Do 6dσ and 6hπ cross in NH⁷⁺?

An electron in ℝ³ has H = −½Δ − 7/r_A − 1/r_B in atomic units, with A and B fixed R apart. In ξ = (r_A+r_B)/R and η = (r_B−r_A)/R, the level 6dσ has axial angular momentum m = 0, 3 nodes in ξ and 2 nodes in η, and 6hπ has m = 1, no node in ξ and 4 nodes in η (the names are those of the united atom). Are their energies E(R) ever equal?

Bounds are rounded outwards (lower ones down, upper ones up). The column "apart by at least" and the percentage come from the printed bounds.

6dσ starts from charge 8's 6d as −8/9 − 0.03951R². 4sσ, 5pσ and 6dσ never cross, so at large R they end at −49/32 (n = 4 on A), −49/50 (n = 5 on A) and −49/72 (n = 6 on A), 6dσ with parabolic numbers n₁ = 3, n₂ = 2. There it is about −49/72 − 1/R + 9/(7R²).
6hπ starts from charge 8's 6h as −8/9 − 0.002901R². 2pπ, 3dπ, 4fπ, 5gπ and 6hπ never cross, so at large R they end at −49/8 (n = 2 on A), −49/18 (n = 3 on A), −49/32 (n = 4 on A), −49/50 (n = 5 on A) and −49/72 (n = 6 on A), 6hπ with parabolic numbers n₁ = 0, n₂ = 4. There it is about −49/72 − 1/R − 36/(7R²).
These series put 6dσ lower at small R and 6hπ lower at large R.

With E = −2p²/R², 2r_Ar_B(H−E) is the sum of X = −∂(ξ²−1)∂ + m²/(ξ²−1) + p²(ξ²−1) − 8Rξ on ξ > 1 and Y = −∂(1−η²)∂ + m²/(1−η²) + p²(1−η²) − 6Rη on |η| < 1. 6dσ pairs X's fourth eigenvalue α with Y's third β, and 6hπ the lowest with the fifth. As α + β grows with p and vanishes at the level, a level is above a trial energy exactly when its α + β > 0 there. On Laguerre and Legendre series, X and Y are diagonal plus a sum of squares. Dropping the squares beyond a cut gives exact floors under α and β, and zeroing the coefficients beyond it gives ceilings.
At R = 1.5 and p = 1.01, 6dσ has α ≤ −8.4 and β ≤ 8.3, so α + β ≤ −0.1; 6hπ has α ≥ −30.5 and β ≥ 30.8, so α + β ≥ 0.3. So 6dσ < −2(1.01/1.5)² < 6hπ.
At R = 2.5 and p = 1.67, 6dσ has α ≥ −9.5 and β ≥ 10.1, so α + β ≥ 0.6; 6hπ has α ≤ −32.8 and β ≤ 32.3, so α + β ≤ −0.5. So 6hπ < −2(1.67/2.5)² < 6dσ.
Hence they cross between 1.5 and 2.5. At 2.5, cuts at N Laguerre and L Legendre terms give:
N | L | 6hπ | 6dσ | apart by at least | time
5 | 6 | [−0.993, −0.889] | [−0.956, −0.857] | overlap | 6 ms
6 | 8 | [−0.9096, −0.9080] | [−0.8730, −0.8728] | 0.035 | 7 ms

Bisecting [1.5, 2.5], with cuts that enclose each level to 1/30 of their difference before rounding:
R | 6dσ | 6hπ | lower | N, L (each the larger of the two levels')
2 | [−0.8936, −0.8935] | [−0.9010, −0.9009] | 6hπ | 7, 9
1.8 | [−0.9030, −0.9029] | [−0.8987, −0.8985] | 6dσ | 7, 9
1.9 | [−0.8982, −0.8981] | [−0.8998, −0.8997] | 6hπ | 7, 9
1.85 | [−0.9006, −0.9005] | [−0.8992, −0.8991] | 6dσ | 7, 9
1.88 | [−0.89913, −0.89911] | [−0.89953, −0.89951] | 6hπ | 7, 9
1.86 | [−0.90007, −0.90005] | [−0.89930, −0.89927] | 6dσ | 7, 9
1.87 | [−0.89959, −0.89958] | [−0.89941, −0.89940] | 6dσ | 7, 10
1.875 | [−0.89935, −0.89934] | [−0.89947, −0.89946] | 6hπ | 7, 10
A crossing lies in [1.87, 1.875], a range of 0.27%. The product RE falls as R grows, by the virial theorem, so the energy there is between 1.875×(−0.89935)/1.87 ≥ −0.9018 and 1.87×(−0.89958)/1.875 ≤ −0.8971, using long cuts for 6dσ's floor at 1.875 and its ceiling at 1.87.

There, uncertified, 6dσ has kinetic energy 0.811, ⟨ξ⟩ = 2.88 and ⟨η⟩ = −0.17 in its eigenfunctions of X and Y, and 6hπ has 0.921, 4.35 and −0.09, so the slopes differ by 0.110/1.87 ≈ 0.059.

Since RE falls, on a stretch [x, y] the difference 6dσ − 6hπ is at least (y × 6dσ's floor at y − x × 6hπ's ceiling at x)/y:
on [4.44, 5], (4.44×0.94 − 5×0.82)/5 ≥ 0.0147;
on [4.02, 4.44], (4.02×0.93 − 4.44×0.83)/4.44 ≥ 0.0120;
on [3.69, 4.02], (3.69×0.93 − 4.02×0.84)/4.02 ≥ 0.0136;
on [3.42, 3.69], (3.42×0.925 − 3.69×0.839)/3.69 ≥ 0.0183;
on [3.2, 3.42], (3.2×0.921 − 3.42×0.846)/3.42 ≥ 0.0157;
on [3.02, 3.2], (3.02×0.917 − 3.2×0.851)/3.2 ≥ 0.0144;
on [2.87, 3.02], (2.87×0.914 − 3.02×0.856)/3.02 ≥ 0.0126;
on [2.5, 2.546], (2.5×0.908 − 2.546×0.872)/2.546 ≥ 0.0195.
With 3 more such stretches, not shown, that excludes a crossing from 2.5 to 5.